Quantum bond vibrations in an acyclic C₇H₉⁺ skeleton

In a Su–Schrieffer–Heeger model without Coulomb terms, 6 π electrons in all, each of spin ½, move on 7 carbon atoms, bonded along 1–2–3–4–5–6, 4–7. The one-electron matrix h has −t on each of the 6 bonds, and each t is the coordinate of its own untruncated oscillator, with the potential (t − 1)²/κ and the quantum ω. In units of an unstrained bond's hopping, κ = 0.8 and ω = 0.2. Enclose the ground energy E, counted from the free oscillators' zero-point energy.

Bounds are rounded outwards (lower ones down, upper ones up), and both terms of a bond's energy are rounded so as to lower it. The tables' gaps come from the printed numbers.

At t = 1, det(x + h) = x(x⁶ − 6x⁴ + 9x² − 3). The occupied Hückel levels are −1.970, −1.286, −0.684, which before rounding give −7.878. A Lewis structure that doubles 2–3, 4–7, 5–6, at t = 1.8, gives E ≤ −3·2.8 = −8.4.

At any geometry the electrons' energy is at least −tr|X| − μ, with X = h − μ, and tr|X| ≤ tr(A + XA⁻¹X)/2 for every matrix A > 0. That is quadratic in the t's, so H lies above a set of softened harmonic oscillators. For μ = 0 and a diagonal A, each atom adds −A/2. A bond gains −ct², with c the mean of 1/A on its two atoms, and its ground energy is −c/(1 − κc) + (ω/2)(√(1 − κc) − 1).
A = 2.1, as in McClelland's bound, gives E ≥ −7·1.05 − 6(0.7693 + 0.0214) = −12.0942. Better, take A = 1.7 on the three atoms with one bond, 2.3 on the three atoms with two bonds and 2.7 on the one atom with three bonds:
two bonds of type 1–2: c = 200/391, 1 − κc = 231/391, energy −0.8659 − 0.0232
one bond of type 1–3: c = 220/459, 1 − κc = 283/459, energy −0.7774 − 0.0215
one bond of type 2–2: c = 10/23, 1 − κc = 15/23, energy −0.6667 − 0.0193
two bonds of type 2–3: c = 250/621, 1 − κc = 421/621, energy −0.5939 − 0.0177
So E ≥ −(3·1.7 + 3·2.3 + 1·2.7)/2 − 2·0.8891 − 1·0.7989 − 1·0.686 − 2·0.6116 = −11.8363.

From above, relaxing the bonds to t = 1 + κp, with p the bond order, moves the levels to −2.88, −2.04, −1.27, at an elastic cost of 2.270. From the unrounded levels, that determinant gives E ≤ −10.120, and mixing in states with one phonon and one electron–hole pair gives E ≤ −10.160 (10 ms). The unrounded levels' HOMO–LUMO gap goes from 0.684 to 1.270. The tables give upper minus lower bound relative to the upper bound's gain over Hückel, here 2.282. The choice A = |X|, with μ at the Fermi level, makes the inequality exact at one geometry. At the relaxed one its diagonal is 1.53, 2.14, 1.80, 2.38, 2.06, 1.67, 1.44. The first two rows are worked above, and each later bound is a separate certificate with a full matrix A.
A | E ≥ | gap
a number | −12.0942 | 85%
by number of bonds | −11.8363 | 73%
|X| with every t ≈ 1.52 | −10.946 | 34%
|X| at the relaxed geometry | −10.341 | 7.9%
optimized (10 ms) | −10.332 | 7.5%

At the relaxed geometry the comparison potential touches the true one and is convex, so for classical nuclei that geometry is the global minimum (to 10⁻⁶ in energy). The optimized A leaves frequencies of 0.51, 0.55, 0.62, 0.71, 0.77, 0.81 times ω. Against the determinant it loses 0.212, 3.7% of that in the potential's minimum and 96.3% in zero-point energy, while the phonon admixture gains 0.040. Uncertified:
bonds | Hückel p | relaxed t | mean t in the lower bound
1–2 | 0.78 | 1.65 | 1.63
2–3 | 0.59 | 1.45 | 1.44
3–4 | 0.53 | 1.42 | 1.41
4–5 | 0.40 | 1.25 | 1.26
4–7 | 0.72 | 1.62 | 1.60
5–6 | 0.92 | 1.76 | 1.73

one change | range of relaxed t | E ≥, relaxed A | E ≥, optimized A | E ≤ | gap
ω = 0.03 | as above | −10.154 | −10.154 | −10.127 | 1.2%
ω = 0.3 | as above | −10.451 | −10.432 | −10.178 | 11%
ω = 0.5 | as above | −10.671 | −10.623 | −10.210 | 18%
ω = 1 | as above | −11.220 | −11.066 | −10.272 | 33%
κ = 0.1 | 1.04 to 1.09 | −8.191 | −8.190 | −8.162 | 9.9%
κ = 0.2 | 1.07 to 1.19 | −8.501 | −8.500 | −8.446 | 9.5%
κ = 0.3 | 1.11 to 1.28 | −8.809 | −8.807 | −8.731 | 8.9%
κ = 1.2 | 1.34 to 2.15 | −11.571 | −11.547 | −11.312 | 6.8%
κ = 1.5 | 1.39 to 2.45 | unstable | −12.460 | −12.179 | 6.5%